Bounds on ground-state correlations in the t–J model on the square lattice with diagonal bonds at n = 5/6

Spin-½ electrons move on an infinite two-dimensional lattice, and the operators c are projected so that no site is doubly occupied. The bond vectors, in the lattice basis, are of two types:
  α (sides): (1,0), (0,1), with t = 1, J = 1
  β (diagonals): (1,1), (1,−1), with t = −0.3, J = 0.09
Each site has eight bonds.

  H = Σ_bonds [−t T_ij + J(S_i·S_j − (1/4) n_i n_j)],

with T_ij = Σ_σ (c†_iσ c_jσ + h.c.), n_i = n_i↑ + n_i↓ and S_i the spin at i. There are n = 5/6 electrons per site, and e is the ground-state energy per site. What can be proved about ⟨n(00) n(01)⟩ and ⟨S(00)·S(11)⟩ and about other local means, in any ground state averaged over the translations and point symmetries of H? Sites are named by position, so 10 is the site at (1,0).

Bounds and proved ranges are rounded outwards (lower ends down, upper ends up), and a tiny safety margin can shift even round values. Percentages and ratios come from the printed numbers.

Averaging also over spin rotations changes none of the means bounded here. The state's expectation values (moments) have the given density, and obey four more kinds of constraint. Minimizing and maximizing a mean over all symmetric moments that do so is a semidefinite program, whose dual certifies the range.

Positivity: ⟨O†O⟩ ≥ 0 for every O on one bond, and for all linear combinations of the following. Operators are taken from windows: those of radius 0 to 3, counted in bonds, around the sites 00 01 02 10 11 hold 5, 19, 41 and 71 sites. The largest supplies c_i. That of radius 0 supplies S_i; n_i; c†_i c_j; c_i c_j; ñ_i c_j; S_i c_j; S_i S_j; S_i c_l; ñ_i c_l. Here a pair i, j is a bond; l is two bonds from i; ñ_i = n_i − 2/3. Adjoints and all spin components are included. Positivity is also imposed for all O on the sites 00 01 10 11. These involve 609 moments and give e ≥ −1.432.

Energy: a ground state lies below every trial state. Uncorrelated sites, filled at random, have energy −109/288. A Fermi sea with one fixed spin direction on each site in a quadrupled cell (a net spin of 0.14 per site, densities that differ by up to 0.35 on equivalent sites) gives e ≤ −0.903. Separate strips holding 13/16 of the bonds, in matrix-product states of bond dimension 120, give e ≤ −1.134. So the moments' energy is held below −1.134.

Stationarity: ⟨[H, O]⟩ = 0 for every number-conserving O. A search among O of low degree gave no independent equations with no new moments.

Stability: the state is a ground state of H − μN for some chemical potential μ, so ⟨O†[H − μN, O]⟩ ≥ 0. This is imposed for linear combinations of one-site operators from the window of radius 0. Since μ is unknown, they have to conserve N. For Hermitian O it is the sum rule ⟨[O, [H, O]]⟩ ≥ 0:
  O = n(00) gives 4⟨T(00,01)⟩ − 1.2⟨T(00,11)⟩ ≥ 0;
  O = Sᶻ(00) gives ⟨T(00,01)⟩ − (8/3)⟨S(00)·S(01)⟩ − 0.3⟨T(00,11)⟩ − 0.24⟨S(00)·S(11)⟩ ≥ 0.

The table has the proved ranges as constraints are added, and then as some are weakened again.
constraints | ⟨n(00) n(01)⟩ | ⟨S(00)·S(11)⟩ | seconds
single bonds and energy | 0.666 to 0.834 | −0.626 to 0.209 | <0.1
positivity and energy | 0.666 to 0.824 | −0.300 to 0.206 | 5
+ stationarity | 0.666 to 0.824 | −0.300 to 0.206 | 5
+ stability | 0.666 to 0.824 | −0.300 to 0.206 | 5
all four, with the mean-field ceiling −0.903 | 0.666 to 0.834 | −0.384 to 0.209 | 4
no energy ceiling | 0.666 to 0.834 | −0.417 to 0.209 | 4
no energy ceiling and no stability | 0.666 to 0.834 | −0.417 to 0.209 | 4
For ⟨n(00) n(01)⟩, stationarity leaves the range as it is. The ceiling adds little. For ⟨S(00)·S(11)⟩, stationarity leaves the range as it is. With no ceiling it is 1.2 times as wide.

With all constraints, the proved ranges are these, beside uncertified values.
mean | bonds apart | proved range | best trial state | mean field
⟨T(00,01)⟩ | 1 | −0.014 to 0.309 | 0.186 | 0.149
⟨T(00,11)⟩ | 1 | −0.328 to 0.212 | −0.019 | −0.124
⟨T(02,10)⟩ | 2 | −0.259 to 0.228 | −0.020 | 0.006
⟨T(00,02)⟩ | 2 | −0.329 to 0.329 | 0.050 | −0.042
⟨S(00)·S(11)⟩ | 1 | −0.300 to 0.206 | 0.053 | 0.126
⟨S(00)·S(01)⟩ | 1 | −0.344 to −0.021 | −0.193 | −0.092
⟨S(00)·S(02)⟩ | 2 | −0.501 to 0.208 | 0.015 | 0.078
⟨S(02)·S(10)⟩ | 2 | −0.512 to 0.199 | −0.014 | −0.091
⟨n(00) n(01)⟩ | 1 | 0.666 to 0.824 | 0.685 | 0.676
⟨n(00) n(11)⟩ | 1 | 0.666 to 0.828 | 0.692 | 0.688
⟨n(00) n(02)⟩ | 2 | 0.666 to 0.831 | 0.688 | 0.678

The sign of the spin correlation is antiferromagnetic for ⟨S(00)·S(01)⟩, and left open for ⟨S(00)·S(11)⟩, ⟨S(00)·S(02)⟩ and ⟨S(02)·S(10)⟩. The ranges exclude none of the mean-field values. The energy itself is known to 39% of the 0.756 gained over the uncorrelated sites: −1.432 ≤ e ≤ −1.134.